Torsional levels of nitrosoethane

Let φ be the O–N–C–C dihedral angle of nitrosoethane (SMILES CCN=O). In cm⁻¹, on 2π-periodic functions,

H = −(d/dφ)F(d/dφ) + V, F = 2.92 + 0.51 cos φ + 0.43 cos 2φ + 0.12 cos 3φ,
V = 278 + 8 cos φ + 28 cos 2φ − 229 cos 3φ − 65 cos 4φ − 26 cos 5φ + 6 cos 6φ.

V was fitted to MP2/def2-TZVPP energies along a relaxed scan (rms error 3 cm⁻¹), and F to the inverse reduced moment of inertia; the rounded numbers define H. Let E₀ < E₁ < … be the levels whose states are even in φ. Bound the ground level E₀ and the spacings above it, and find what they prove about the shape of nitrosoethane. All claims are about this model, not about experiment.

Bounds, including derived ones, the tabulated min U and any figure marked "at least", are rounded outwards (lower ones down, upper ones up). Percentages come from the printed numbers.

Between 0° and 180°, V peaks at 52° (551.3) and 180° (494.0). The well at 0° has V = 0.00 and V″ = 3415.0, so its harmonic quantum is √(2·3.9800·3415.0) = 164.87 and its harmonic ground level 82.44. The well at 112° has V = 71.82 and V″ = 1239.7, so its harmonic quantum is √(2·2.5305·1239.7) = 79.21 and its harmonic ground level 111.43.

For any S(φ), Barta's inequality with exp S gives E₀ ≥ min U, where U = V − (FS′)′ − FS′². A cosine series S makes U a polynomial in cos φ, whose minimum is checked by Sturm's theorem.

S = 4.7 cos φ gives U ≈ 248.1 + 18.6 cos φ + 57.3 cos 2φ − 224.5 cos 3φ − 61.5 cos 4φ − 25.3 cos 5φ + 6.0 cos 6φ, with the minima 18.7 at 0° and 20.4 at 111°.

S = 3.6 cos φ + 2.33 cos 2φ gives a U with the minima 51.4 at 0° and 51.3 at 111°.

S = 4.27 cos φ + 1.55 cos 2φ + 0.983 cos 3φ gives a U with the minima 75.81 at 9° and 75.82 at 111°.

cosines in S | best min U found | distance to the upper bound 78.014304, relative to the zero-point energy 78.0 | time
1 | 18.7 | 76% | 80 ms
2 | 51.3 | 34% | 100 ms
3 | 75.8 | 2.8% | 200 ms
4 | 77.959 | 0.071% | 300 ms
6 | 78.0114 | 0.0037% | 400 ms
8 | 78.014286 | 2.3×10⁻⁵% | 600 ms

Excited levels need another argument. Keep cos mφ for m ≤ M. Within the omitted waves H ≥ 2.48m², and only the first 6 of them couple back, so a finite matrix bounds every level from below. That floor passes E₁ only from m ≈ √(111.5/2.48) = 6.7. The upper ends are Ritz values, and the results after this table use M = 24.

M | E₀ | E₁ | time
4 | [−19, 116] | [19, 141] | 10 ms
8 | [69, 81] | [109.7, 112.1] | 8 ms
12 | [77.94, 78.08] | [111.513, 111.537] | 10 ms
16 | [78.01402, 78.01466] | [111.525879, 111.525931] | 20 ms
20 | [78.014303, 78.014305] | [111.525897, 111.525899] | 20 ms
24 | [78.014303, 78.014304] | [111.525897, 111.525898] | 20 ms

In this table Barta's bound with 4 cosines is passed at M = 16. The lowest harmonic level, 82.44, is too high by at least 4.4.

With E₁ in [111.525897, 111.525898], the spacing E₁ − E₀ is 33.511 to 33.512. The same truncation works in the other sector, where the bounds are subtracted before rounding. Among sin mφ, the lowest level is 33.511 to 33.512 above E₀. E₀ is about 416.0 below the lowest peak, at 180°.

Which levels belong to the well at 112°? A Ritz vector's residual, over the certified distance to the neighbouring levels, bounds the error in any probability (Davis–Kahan), here by 4×10⁻⁵. The weights from 52° to 180°, with its symmetric images, are:

level | energy | weight
E₀ | [78.014303, 78.014304] | ≤ 0.001
E₁ | [111.525897, 111.525898] | ≥ 0.999

So E₁ is the first of these levels to lie mostly in that range, and it is below the well's rim, 551.3. That conformer of nitrosoethane is 33.511 to 33.512 cm⁻¹ above the ground level. Against the well at 0°, the minima alone would say 71.82, and the harmonic levels 28.99.

Gaps and ratios use the printed bounds unless stated. Intermediate decimals and uncertified values are each rounded from full precision.